LiHe⁴⁺ at a bond length of 1 in a spheroidal cavity: bounding the mean of (2z² − x² − y²)/2 from both sides by a moment bootstrap

An electron moves around two fixed nuclei on the z axis: A, of charge 3, at z = −0.5, and B, of charge 2, at z = 0.5. Its distances are a from A and b from B. A hard wall confines it to a + b ≤ 2. E is the ground-state energy. In atomic units, without the constant Coulomb energy between A and B,
  H = −∇²/2 + V, with V = −3/a − 2/b.
Take it as known from a trial state that E ≤ −4.71988. The trial state's other means are not bounds, however. The task is to bound the mean of (2z² − x² − y²)/2 in the exact state, without a basis set.

Use the prolate spheroidal coordinates λ = a + b and μ = a − b, and let p = λ² − μ², so that 1 ≤ λ ≤ 2, −1 ≤ μ ≤ 1 and V = 2μ/p − 10λ/p. The lowest state is unique and has no nodes, so it is a function of λ and μ. With Δ = ∇²,
  |∇λ|² = 4(λ² − 1)/p, |∇μ|² = 4(1 − μ²)/p, ∇λ·∇μ = 0, Δλ = 8λ/p, Δμ = −8μ/p.
The quantity to bound is the mean of O = 1/8 − λ²/8 − μ²/8 + 3λ²μ²/8. In the trial state, which comes from a large variational calculation, this mean is about 0.102 (computed).

Let ψ be the lowest state, ⟨X⟩ the mean of X with weight |ψ|², and g = ∇ ln ψ. For any function f, ⟨f(H − E)⟩ = 0, which after integrating by parts reads
  ⟨f|g|²/2 + f(V − E) − Δf/4⟩ = 0.
For any vector field Y, integrating by parts gives
  ⟨Y·g + div Y/2⟩ = 0,
where div(h∇v) = ∇h·∇v + hΔv. Here Y and ∇f must stay bounded near the charges, have no jumps, and grow at most like a power, so that no boundary term is left. The bootstrap keeps a few of these identities, forgets that they come from a wave function, and allows any probability distribution of the configuration and of g that satisfies them. The bound is the most extreme mean of any allowed distribution. An identity that this distribution already satisfies can't improve it alone. One that it violates may not either, if other distributions tie with it. To prove a bound, add the identities with multipliers, so that f and Y become sums. Completing the square in g gives
  ⟨f(V − E) − Δf/4 + div Y/2 − |Y|²/(2f)⟩ ≤ 0, provided that f ≥ 0.
As f ≥ 0, this stays true with E raised to −4.71988. Call the function in these brackets U. Then if O + U ≥ C everywhere, ⟨O⟩ ≥ C, and if O − U ≤ C everywhere, ⟨O⟩ ≤ C. “Proved” means that this was verified rigorously for all configurations by Bernstein subdivision. Proved bounds are rounded outwards. Limits are for ε → 0⁺, and a vanishing probability can still add to a mean that is large there. The distributions are rounded, so they meet even the kept identities only to within about 3% of their terms.

Each round scans a list of 26 simple identities for single additions, taking each f with its matching Y. It also looks for groups, by adding all the identities up to some degree and, if they gain, dropping the least useful in turn. It sets aside additions that gain too little, are numerically doubtful, or would bring more than 6 new identities or 14 in all. Of the rest it keeps the one with the largest estimate of ln(old gap/new gap)/(n + 1), even if another has a better bound. Here n is the number of identities added, and the gap is to the trial state's mean of O. Any other additions shown are picked afterwards, and only if their bounds are worse and don't nearly tie. The tests on the distributions also come afterwards, and play no part in the choice.

First the lower bound. Start with (1) and (2):
  (1) f = 1: ⟨|g|²⟩/2 + 2⟨μ/p⟩ − 10⟨λ/p⟩ − E = 0.
  (2) Y = ∇λ: ⟨∇λ·g⟩ + 4⟨λ/p⟩ = 0.
These alone give nothing beyond the range of O itself (computed).

Round 1. Some of the candidate identities:
  (3) Y = λ²∇μ: ⟨λ²∇μ·g⟩ − 4⟨λ²μ/p⟩ = 0.
  (4) Y = μ∇μ: ⟨μ∇μ·g⟩ + 2⟨1/p⟩ − 6⟨μ²/p⟩ = 0.
  (5) Y = λ∇λ: ⟨λ∇λ·g⟩ + 6⟨λ²/p⟩ − 2⟨1/p⟩ = 0.
  (6) Y = λμ∇μ: ⟨λμ∇μ·g⟩ + 2⟨λ/p⟩ − 6⟨λμ²/p⟩ = 0.
  (7) Y = λ²∇λ: ⟨λ²∇λ·g⟩ + 8⟨λ³/p⟩ − 4⟨λ/p⟩ = 0.
  (8) Y = ∇μ: ⟨∇μ·g⟩ − 4⟨μ/p⟩ = 0.
  (9) Y = λ∇μ: ⟨λ∇μ·g⟩ − 4⟨λμ/p⟩ = 0.
  (10) Y = μ²∇λ: ⟨μ²∇λ·g⟩ + 4⟨λμ²/p⟩ = 0.
Adding identities to those kept so far would give (computed):
  (3): no gain (meaning under about 1% of what is left to gain)
  (4), (5), (6) and (7): ⟨O⟩ ≥ −0.13
  (8): no gain
  (9): no gain
  (10): ⟨O⟩ ≥ −0.35
Keep (4), (5), (6) and (7). Leaving one of them out would give, for example (computed):
  (4), (5) and (6) alone: ⟨O⟩ ≥ −0.24
  (4), (5) and (7) alone: ⟨O⟩ ≥ −0.20
With f = 0.026 and Y = (0.33 − 0.4λ + 0.13λ²)∇λ + (0.3λμ − 0.37μ)∇μ, ⟨O⟩ ≥ −0.14 is proved.

Round 2. Some of the candidate identities:
  (11) f = λ: ⟨λ|g|²⟩/2 − 2⟨λ/p⟩ − 10⟨λ²/p⟩ + 2⟨λμ/p⟩ − E⟨λ⟩ = 0.
  (12) f = λ²: ⟨λ²|g|²⟩/2 + 2⟨1/p⟩ − 6⟨λ²/p⟩ − 10⟨λ³/p⟩ + 2⟨λ²μ/p⟩ − E⟨λ²⟩ = 0.
  (13) f = λ³: ⟨λ³|g|²⟩/2 + 6⟨λ/p⟩ − 12⟨λ³/p⟩ − 10⟨λ⁴/p⟩ + 2⟨λ³μ/p⟩ − E⟨λ³⟩ = 0.
  (14) f = μ²: ⟨μ²|g|²⟩/2 − 2⟨1/p⟩ + 6⟨μ²/p⟩ − 10⟨λμ²/p⟩ + 2⟨μ³/p⟩ − E⟨μ²⟩ = 0.
  (15) Y = μ∇λ: ⟨μ∇λ·g⟩ + 4⟨λμ/p⟩ = 0.
Adding identities to those kept so far would give (computed):
  (8): no gain
  (11), (12) and (13): ⟨O⟩ ≥ −0.058
  (10) and (14): ⟨O⟩ ≥ −0.087
  (15): no gain
Keep (11), (12) and (13). Leaving one of them out would give, for example (computed):
  (11) and (13) alone: ⟨O⟩ ≥ −0.105
  (11) and (12) alone: ⟨O⟩ ≥ −0.110
With f = 0.2347 − 0.55λ + 0.42λ² − 0.1λ³ and Y = (−0.17 + 0.226λ − 0.06λ²)∇λ + (0.2λμ − 0.215μ)∇μ, ⟨O⟩ ≥ −0.065 is proved.
One more round was tried, but did not end in a better proved bound.

Now the upper bound. Start with (1) and (2).
These alone give nothing beyond the range of O itself (computed).

Round 1. Adding identities to those kept so far would give (computed):
  (8): no gain
  (15): no gain
  (5): no gain
  (7): no gain
  (6), (11), (12) and (14): ⟨O⟩ ≤ 0.44
Keep (6), (11), (12) and (14). Leaving one of them out would give, for example (computed):
  (6), (11) and (14) alone: ⟨O⟩ ≤ 0.57
  (11), (12) and (14) alone: ⟨O⟩ ≤ 0.97
With f = −0.296 + 0.44λ − 0.14λ² + 0.07μ² and Y = 0.134∇λ − 0.11λμ∇μ, ⟨O⟩ ≤ 0.45 is proved.
The allowed distribution with the largest ⟨O⟩ is about this one (computed), which no wave function has:
  probability 0.546 at λ = 1.091, μ = −0.62 (0.24 from A), with g = −3.02∇λ − 1.68∇μ
  probability 0.38 at λ = 2, μ = −1 (at the wall, on the axis, 0.50 from A), with g = −1.43∇λ − 2.34∇μ
  probability 0.039 at λ = 1.13, μ = −1 (on the axis, 0.065 from A), with g = −1.45∇λ − 1.34∇μ
  probability 0.035 at λ = 2, μ = 0 (at the wall, in the midplane), with g = −5.58∇λ

Round 2. Some of the candidate identities, tested on this distribution with E = −4.71988:
  (15) as above.
    Here the left side is 3.37 − 3.48 ≈ −0.11.
  (8) as above.
    Here the left side is −2.80 + 2.75 ≈ −0.05.
  (4) as above.
    Here the left side is 1.74 + 1.91 − 3.17 ≈ 0.48.
  (9) as above.
    Here the left side is −3.06 + 3.48 ≈ 0.42.
  (13) as above.
    Here the left side is 31.9 + 7.0 − 26.0 − 33.6 − 3.5 + 19.3 ≈ −4.9.
Adding identities to those kept so far would give (computed):
  (15): no gain
  (8): no gain
  (4): ⟨O⟩ ≤ 0.40
  (9): ⟨O⟩ ≤ 0.43
  (13): ⟨O⟩ ≤ 0.36
Keep (13). With f = 0.125 − 0.34λ + 0.3λ² + 0.04μ² − 0.08λ³ and Y = 0.06∇λ − 0.08λμ∇μ, ⟨O⟩ ≤ 0.37 is proved.
One more round was tried, but did not end in a better proved bound.

Together, −0.065 ≤ ⟨O⟩ ≤ 0.37.